Two-electron density-matrix bounds for CH₃BH with B–H1 at 1.4 Å, (5e, 6o)

The model geometry is Cs, with these bond lengths in Å: B–C 1.55; B–H1 1.20; C–H2, C–H3 1.10; C–H4 1.10. Angles: H4–C–B 116°, H2–C–B 109°, H1–B–C 127°. Dihedrals: H2–C–B–H1 57°, H4–C–B–H1 180°. From there B–H1 is set to 1.4 Å, the pieces moving rigidly. H is the Coulomb Hamiltonian of 5 electrons in the 6 natural orbitals of a ²A′ CASSCF/cc-pVDZ solution, with 5 inner orbitals (4 a′, 1 a″) kept full. This finite model is defined by its integrals in double precision, and its lower bounds say nothing about the continuum.

Orbitals (Cs labels; main atomic weights; outer means beyond the valence shells):
1 (a′): σ(B–C); C 2p 46%, B 2s 26%
2 (a′): σ(B–H1); H1 1s 50%, B 2p 32%
3 (a′): on B; B 2p 71%, B 2s 22%
4 (a′): σ*(B–H1); H1 1s 46%, B 2p 31%
5 (a′): σ*(B–C); B 2p 40%, C 2p 25%, C 2s 14%
6 (a″): partly outer

The determinant Φ with occupations |221000⟩ and unpaired spins up lies at −64.7946 hartree. E is H's lowest doublet eigenvalue, in millihartree (mEh) from there, and −E will be called the correlation energy. How closely does each positivity condition bound E, and what does it forbid?

Energy bounds are rounded outwards (lower ones down, upper ones up). The gaps and percentages that follow come from the printed numbers, and are rounded down where marked ≥.

⟨H⟩ is linear in the one- and two-electron density matrices (the moments), so its minimum under conditions that every state obeys is a lower bound, here certified in interval arithmetic. The minimizing moments are called the optimum. With annihilators a, occupations n = a†a and their total N, ⟨B†B⟩ ≥ 0 for any linear combination B of monomials aa (D), a†a† (Q) or a†a (G). For aaa (T1) or a†aa (T2), the three-electron terms cancel in ⟨B†B + BB†⟩ ≥ 0. With S_z = S = 1/2, the sum rules are ⟨X(N↑ − 3)⟩ = ⟨X(N↓ − 2)⟩ = ⟨XS₊⟩ = 0 for X = 1 or a†a. They fix 3 ↑↑, 6 ↑↓ and 1 ↓↓ electron pairs, and 3, 12 and 6 hole pairs. The 578 distinct moments fill blocks of these sizes.
operators | A′ | A″
D, Q, ΔS_z = 0 | 26 | 10
D, Q, ΔS_z = ±1 | 10 | 5
G, ΔS_z = 0 | 52 | 20
G, ΔS_z = ±1 | 26 | 10
T1, ΔS_z = ±1/2 | 55 | 35
T1, ΔS_z = ±3/2 | 10 | 10
T2, ΔS_z = ±1/2 | 195 | 111
T2, ΔS_z = ±3/2 | 55 | 35

H couples Φ by V = 136 mEh to a function with occupations |201200⟩ that lies Δ = 1243 above it, so those two alone reach about Δ/2 − √(V² + Δ²/4) = −15. Full CI (115 ²A′ functions) gives a state Ψ with the leading weights |221000⟩ 0.975, |201200⟩ 0.011, |021020⟩ 0.0043, |201002⟩ 0.0037, |202100⟩ 0.0013, |210200⟩ 0.0013 and occupations 1.987, 1.964, 1.000, 0.028, 0.013, 0.008. Ψ proves E ≤ −36.7812 and is numerically exact, so a lower bound's gap to that is its own slack. Among cheaper upper bounds, CISD (52 functions) gives −36.34, CISDT (94 functions) gives −36.44 and CISDTQ (113 functions) gives −36.7811, with excitations counted by orbital occupations.

In the ladder, Pauli caps each spin orbital at one electron. An eigenvalue is the least value of a condition's mean square over B with coefficients of norm 1, and the last column has those below −10⁻⁵ of the next two conditions, at each optimum.
conditions | E ≥ | gap | gap over −E | seconds | eigenvalues
D | −1295 | 1258.2188 | 3421% | 0.09 | Q −1.5, G −3.8
D+Pauli | −771 | 734.2188 | 1996% | 0.1 | Q −0.99, G −2.3
DQ | −63.7 | 26.9188 | 73% | 0.1 | G −0.10, T1 −0.047
DG | −40.00 | 3.2188 | 8.8% | 0.2 | Q −0.0056, T1 −0.0070
DQG | −39.16 | 2.3788 | 6.5% | 0.2 | T1 −0.0030, T2 −0.0047
DQG+T1 | −37.153 | 0.3718 | 1.0% | 0.4 | T2 −0.00092
DQG+T2 | −36.7864 | 0.0052 | 0.014% | 2.2 | –
DQG+T1+T2 | −36.7862 | 0.0050 | 0.014% | 2.5 | –

D alone lets orbital 1 [σ(B–C)] hold 2.46 electrons, and Pauli closes 42% of the D gap.

The D+Pauli optimum violates Q, for example on orbital 1 [σ(B–C)]. For B = a†₁↑a†₁↓, B†B = (1−n₁↑)(1−n₁↓) = 1 − n₁↑ − n₁↓ + n₁↑n₁↓ has the mean 0.005 in Ψ, but −0.869 in that optimum. In all, Q closes 96% of the D+Pauli gap. Imposing this inequality alone gives E ≥ −513, or 36% of the gain from Q.

The DQ optimum violates G, for example on orbitals 1 [σ(B–C)] and 2 [σ(B–H1)]. For B = a†₁↑a₂↑, B†B = (1−n₁↑)n₂↑ = n₂↑ − n₁↑n₂↑ has the mean 0.006 in Ψ, but −0.012 in that optimum. In all, G closes 91% of the DQ gap. Imposing this inequality alone gives E ≥ −63.0, or 2.9% of the gain from G. All of G on these 2 orbitals gives E ≥ −60.4, or 13% of that gain.

The DG optimum violates Q, for example on orbitals 1 [σ(B–C)], 2 [σ(B–H1)], 4 [σ*(B–H1)] and 5 [σ*(B–C)]. Take B₁ = a†₅↑a†₅↓, B₂ = a†₄↑a†₄↓, B₃ = a†₂↑a†₂↓ and B₄ = a†₁↑a†₁↓.
rounded mean of | Ψ | DG
B₁†B₁ = (1−n₅↑)(1−n₅↓) = 1 − n₅↑ − n₅↓ + n₅↑n₅↓ | 0.9926 | 0.9918
B₂†B₂ = (1−n₄↑)(1−n₄↓) = 1 − n₄↑ − n₄↓ + n₄↑n₄↓ | 0.9845 | 0.9842
B₃†B₃ = (1−n₂↑)(1−n₂↓) = 1 − n₂↑ − n₂↓ + n₂↑n₂↓ | 0.0166 | 0.0154
B₄†B₄ = (1−n₁↑)(1−n₁↓) = 1 − n₁↑ − n₁↓ + n₁↑n₁↓ | 0.0054 | 0.0059
B₁†B₂ = a₅↓a₅↑a†₄↑a†₄↓ = a†₄↑a†₄↓a₅↓a₅↑ | 0.0013 | 0.0027
B₁†B₃ = a₅↓a₅↑a†₂↑a†₂↓ = a†₂↑a†₂↓a₅↓a₅↑ | −0.0091 | −0.0195
B₁†B₄ = a₅↓a₅↑a†₁↑a†₁↓ = a†₁↑a†₁↓a₅↓a₅↑ | −0.0656 | −0.0683
B₂†B₃ = a₄↓a₄↑a†₂↑a†₂↓ = a†₂↑a†₂↓a₄↓a₄↑ | −0.1043 | −0.1060
B₂†B₄ = a₄↓a₄↑a†₁↑a†₁↓ = a†₁↑a†₁↓a₄↓a₄↑ | −0.0109 | −0.0234
B₃†B₄ = a₂↓a₂↑a†₁↑a†₁↓ = a†₁↑a†₁↓a₂↓a₂↑ | 0.0013 | −0.0010
For B = B₁ + B₂ + 7B₃ + 9B₄, the last column gives ⟨B†B⟩ = 0.9918 + 0.9842 + 49×0.0154 + 81×0.0059 + 2×0.0027 − 14×0.0195 − 18×0.0683 − 14×0.1060 − 18×0.0234 − 126×0.0010 = −0.3197, against 0.4297 in Ψ. In all, Q closes 26% of the DG gap. Imposing this 4×4 block alone gives E ≥ −39.94, or 7.1% of the gain from Q. All of Q on these 4 orbitals gives E ≥ −39.88, or 14% of that gain.

The DQG optimum violates T1, for example on orbitals 1 [σ(B–C)], 4 [σ*(B–H1)], 5 [σ*(B–C)] and 6 [partly outer]. Take B₁ = a₆↓a₄↑a₁↑ and B₂ = a₆↓a₅↑a₁↑ (braces are anticommutators).
rounded mean of | Ψ | DQG
{B₁†, B₁} = n₁↑n₄↑n₆↓ + (1−n₁↑)(1−n₄↑)(1−n₆↓) = 1 − n₁↑ − n₄↑ − n₆↓ + n₁↑n₄↑ + n₁↑n₆↓ + n₄↑n₆↓ | 0.0052 | 0.0034
{B₂†, B₂} = n₁↑n₅↑n₆↓ + (1−n₁↑)(1−n₅↑)(1−n₆↓) | 0.0005 | −0.0002
{B₁†, B₂} = [n₁↑n₆↓ − (1−n₁↑)(1−n₆↓)]a†₄↑a₅↑ = −(1 − n₁↑ − n₆↓)a†₄↑a₅↑ | 0.0013 | 0.0012
The last column's −0.0002 for B₂ is already impossible, and the cross term makes it worse. For B = B₁ − 2B₂, ⟨B†B + BB†⟩ = 0.0034 − 4×0.0002 − 4×0.0012 = −0.0022, against 0.0020 in Ψ. In all, T1 closes 84% of the DQG gap. Imposing this 2×2 block alone gives E ≥ −39.13, or 1.5% of the gain from T1. All of T1 on these 4 orbitals gives E ≥ −39.10, or 3.0% of that gain.

The DQG optimum violates T2, for example on orbitals 1 [σ(B–C)], 2 [σ(B–H1)] and 5 [σ*(B–C)]. Take B₁ = a†₂↓a₅↑a₂↑ and B₂ = a†₂↓a₅↑a₁↑.
rounded mean of | Ψ | DQG
{B₁†, B₁} = n₂↑(1−n₂↓)n₅↑ + (1−n₂↑)n₂↓(1−n₅↑) = n₂↓ − n₂↑n₂↓ + n₂↑n₅↑ − n₂↓n₅↑ | 0.0006 | 0.0011
{B₂†, B₂} = n₁↑(1−n₂↓)n₅↑ + (1−n₁↑)n₂↓(1−n₅↑) | 0.0008 | 0.0007
{B₁†, B₂} = [(1−n₂↓)n₅↑ − n₂↓(1−n₅↑)]a†₂↑a₁↑ = −(n₂↓ − n₅↑)a†₂↑a₁↑ | −0.0005 | −0.0013
In the last column the cross term's size exceeds the Cauchy–Schwarz limit √(0.0011×0.0007) = 0.0009. For B = B₁ + B₂, ⟨B†B + BB†⟩ = 0.0011 + 0.0007 − 2×0.0013 = −0.0008, against 0.0004 in Ψ. In all, T2 closes 99.8% of the DQG gap. Imposing this 2×2 block alone gains next to nothing. All of T2 on these 3 orbitals gives E ≥ −39.04, or 5.1% of the gain from T2.

The DQG+T1 optimum violates T2, for example on orbitals 4 [σ*(B–H1)] and 6 [partly outer]. For B = a†₆↓a₆↑a₄↓, {B†, B} = n₄↓n₆↑(1−n₆↓) + (1−n₄↓)(1−n₆↑)n₆↓ = n₆↓ + n₄↓n₆↑ − n₄↓n₆↓ − n₆↑n₆↓ has the rounded mean 0.00000 in Ψ, but −0.00010 in that optimum. In all, T2 closes 99% of the DQG+T1 gap. Imposing this inequality alone gives E ≥ −37.149, or 1.1% of the gain from T2. All of T2 on these 2 orbitals gives E ≥ −37.144, or 2.5% of that gain.

The optima's moments, here and above, are uncertified. In this selection, n with no arrow counts both spins.
rounded mean of | Ψ | DQG+T1+T2 | DQG+T1 | DQG | DQ
n₁ | 1.987 | 1.987 | 1.987 | 1.985 | 1.968
n₂ | 1.964 | 1.964 | 1.963 | 1.962 | 1.961
n₃ | 1.000 | 1.000 | 1.000 | 1.001 | 0.991
n₄ | 0.028 | 0.028 | 0.028 | 0.030 | 0.032
n₅ | 0.013 | 0.013 | 0.013 | 0.014 | 0.028
n₆ | 0.008 | 0.008 | 0.008 | 0.009 | 0.019
a†₄↑a†₄↓a₂↓a₂↑ | −0.104 | −0.104 | −0.105 | −0.105 | −0.121
a†₅↑a†₅↓a₁↓a₁↑ | −0.066 | −0.066 | −0.066 | −0.067 | −0.121
a†₆↑a†₆↓a₂↓a₂↑ | −0.061 | −0.061 | −0.061 | −0.062 | −0.092

So −36.7862 ≤ E ≤ −36.7812. CISD provably holds at least 36.34/39.16 ≥ 92.7% of the correlation energy by DQG, and 36.34/36.7862 ≥ 98.7% by DQG+T1+T2.